Relaxation rate of the Fredrickson–Andersen chain with a softened constraint

In equilibrium the sites of an infinite chain independently hold 0 or 1, with probabilities 2/3 and 1/3. Site i is redrawn at rate 1 if at least one of the sets {i − 1} and {i + 1} holds only 1's, and at rate 1/4 otherwise. Bound the generator's gap Δ.

All bounds are rounded outwards (lower ones down, upper ones up). The percentage width comes from the printed bounds, as does the percentage after “at least”, which is rounded down.

Minus the generator is H = Σhᵢ, where hᵢ = g(1 − average over site i), and the rate g depends on the context, which is written with a dot for that site. Comparison with independent sites gives Δ ≥ 1/4.

On 2 free sites (in parentheses) between fixed ones, the nonzero blocks of H are
0(00,01,10,11)0: [[2,−1,−1,0], [−2,6,0,−4], [−2,0,6,−4], [0,−8,−8,16]]/12, characteristic polynomial x(2x − 1)(2x² − 4x + 1), eigenvalues 0, (2 − √2)/2, 1/2, (2 + √2)/2
0(00,01,10,11)1 (and 1 more with this spectrum): [[5,−4,−1,0], [−8,12,0,−4], [−2,0,6,−4], [0,−8,−8,16]]/12, characteristic polynomial x(x − 1)(4x² − 9x + 3), eigenvalues 0, (9 − √33)/8, 1, (9 + √33)/8
1(00,01,10,11)1: [[2,−1,−1,0], [−2,3,0,−1], [−2,0,3,−1], [0,−2,−2,4]]/3, eigenvalues 0, 1 (×2), 2

On 3 free sites, the slowest blocks of H are
0(000,001,010,011,100,101,110,111)0: [[3,−1,−1,0,−1,0,0,0], [−2,7,0,−4,0,−1,0,0], [−2,0,10,−4,0,0,−4,0], [0,−8,−8,20,0,0,0,−4], [−2,0,0,0,7,−1,−4,0], [0,−2,0,0,−2,8,0,−4], [0,0,−8,0,−8,0,20,−4], [0,0,0,−8,0,−8,−8,24]]/12, characteristic polynomial x(4x² − 9x + 3)(48x⁵ − 288x⁴ + 597x³ − 533x² + 209x − 29), eigenvalues 0, 0.320, (9 − √33)/8, 0.571, 0.740, …
0(000,001,010,011,100,101,110,111)1 (and 1 more with this spectrum): [[6,−4,−1,0,−1,0,0,0], [−8,13,0,−4,0,−1,0,0], [−2,0,10,−4,0,0,−4,0], [0,−8,−8,20,0,0,0,−4], [−2,0,0,0,10,−4,−4,0], [0,−2,0,0,−8,14,0,−4], [0,0,−8,0,−8,0,20,−4], [0,0,0,−8,0,−8,−8,24]]/12, characteristic polynomial x(x − 1)(48x⁶ − 420x⁵ + 1434x⁴ − 2418x³ + 2085x² − 850x + 127), eigenvalues 0, 0.361, 0.575, 1, 1.40, …

A short certificate, checked exactly, is M = {h₁,h₂} + ΣᵢΣ_P aᵢ(P) g(P) Pᵢ ≥ 0, where h = Σg(P) P, with one projector P for each context:
context | g | a₁, a₂ | g − Σa
0·0 | 1/4 | −0.02, −0.02 | 0.29
0·1 | 1 | 0.6, 0.11 | 0.29
1·0 | 1 | 0.1, 0.61 | 0.29
1·1 | 1 | 0.4, 0.31 | 0.29
The anticommutators have total weight 1 at distance 1, as in H², and farther terms commute and have products ≥ 0. So the translates of M add up to at most H² − 0.29H, and Δ ≥ 0.29.

Upper bounds. A test function Σₓe^(ikx)uₓ gives Δ ≤ f/S, its Dirichlet form over its variance, per site. Below, [w] is 1 where the string w occurs and 0 elsewhere. For u = [000] at k = 0, f sums probability × rate × |change|² over one direction of each move that contributes: 00(1→0)00 16/243 × 1/6 × 9; 00(1→0)01 8/243 × 1/6 × 4; 00(1→0)1 4/81 × 2/3 × 1; 10(1→0)00 8/243 × 1/6 × 4; 10(1→0)01 4/243 × 1/6 × 1; 1(1→0)00 4/81 × 2/3 × 1. S is the Fourier sum of the covariances at all distances, and both come from unrounded values. The best few distinct bounds from each length of string, with k the best multiple of π/2 or π/3 for each u:
u | mean | covariance at distance 0, 1, … | k | S | f | Δ ≤
[0] | 2/3 | 2/9 | 0 | 2/9 | 4/27 | 2/3
[00] | 4/9 | 20/81, 8/81 | 0 | 4/9 | 16/81 | 4/9
[01] | 2/9 | 14/81, −4/81 | 0 | 2/27 | 4/81 | 2/3
[000] | 8/27 | 152/729, 80/729, 32/729 | 0 | 376/729 | 154/729 | 77/188
[010] | 4/27 | 92/729, −16/729, 8/729 | π | 140/729 | 106/729 | 53/70
[0000] | 16/81 | 1040/6561, 608/6561, 320/6561, 128/6561 | 0 | 3152/6561 | 1336/6561 | 167/394
[00000] | 32/243 | 0.114, 0.0704, 0.0412, 0.0217, … | 0 | 0.3983 | 0.1820 | 0.457
[000000] | 64/729 | 0.0801, 0.0508, 0.0313, 0.0183, … | 0 | 0.3079 | 0.1540 | 0.501
Optimizing u on 2, 3, 7, 9 sites (2, 4, 64, 256 parameters, 0.5 s) gives Δ ≤ 0.423, 0.3889, 0.384383, 0.384382 at k = 0.

Lower bounds. Let εₘ be the least nonzero level of m consecutive terms with the worst fixed boundary. Terms more than 1 apart commute, so their products are ≥ 0, and ‖h‖ ≤ 1. Squaring the block and adding its translates, as Knabe did, then gives Δ ≥ (mεₘ − 1)/(m − 1). Gosset and Mozgunov's weights j(m + 1 − j) on the terms give (75/77)(ε₈ − 1/15) at m = 8. More flexibly, a semidefinite program makes Σᵢⱼhᵢhⱼ/(m − |i − j|) − γΣhᵢ/m + Y⊗1 − 1⊗Y ≥ 0 on the block, where Y acts on the excited states of m − 1 terms, within each class of strings that they connect. Over all translates Y cancels and only distant products are missing, so H² ≥ γH and Δ ≥ γ.
m | largest matrix | εₘ ≥ | that boundary | Knabe | Gosset–Mozgunov | unknowns in Y | γ | seconds
2 | 4 | 0.2928 | 0…0 | none | none | 4 | 0.300 | 0.02
3 | 8 | 0.3197 | 0…0 | none | 0.0273 | 24 | 0.3750 | 0.02
4 | 16 | 0.3330 | 0…0 | 0.110 | 0.158 | 112 | 0.3833 | 0.04
5 | 32 | 0.3395 | 0…0 | 0.174 | 0.215 | 480 | 0.38426 | 0.1
6 | 64 | 0.3429 | 0…0 | 0.211 | 0.244 | 1984 | 0.384366 | 2
7 | 128 | 0.3448 | 0…0 | 0.2356 | 0.261 | – | not run | 0.04
8 | 256 | 0.3458 | 0…0 | 0.252 | 0.271 | – | not run | 0.2

What mattered at m = 6. Each version of that inequality is limited by a worst block state (uncertified), whose products at distance 0, 1, … add up to about the best γ, in units of its energy. With Y = 0 it has 33, 13, 4, 4, 13, 33% of its energy on successive terms, whereas Y forces equal shares.
version | % of its energy in the leading contexts | products by distance | γ
Y = 0 | 0·0: 78, 0·1: 10, 1·0: 10, 1·1: 2 | 0.416, −0.094, 0.014, 0.001, ≈0, ≈0 | 0.336
no products beyond distance 1 | 0·0: 88, 0·1: 6, 1·0: 6, the rest: <1 | 0.340, −0.013 | 0.327
full | 0·0: 78, 0·1: 10, 1·0: 10, 1·1: 2 | 0.417, −0.075, 0.038, 0.004, 0.001, 0.0001 | 0.384366

So 0.384366 ≤ Δ ≤ 0.384382, a width of 0.0042% of the upper bound. The level ε₈ ≤ 0.3459, with 28, 14, 5, 3, 3, 5, 14, 28% of its energy on successive terms, lies at least 10% below Δ: the ends put it inside the bulk gap.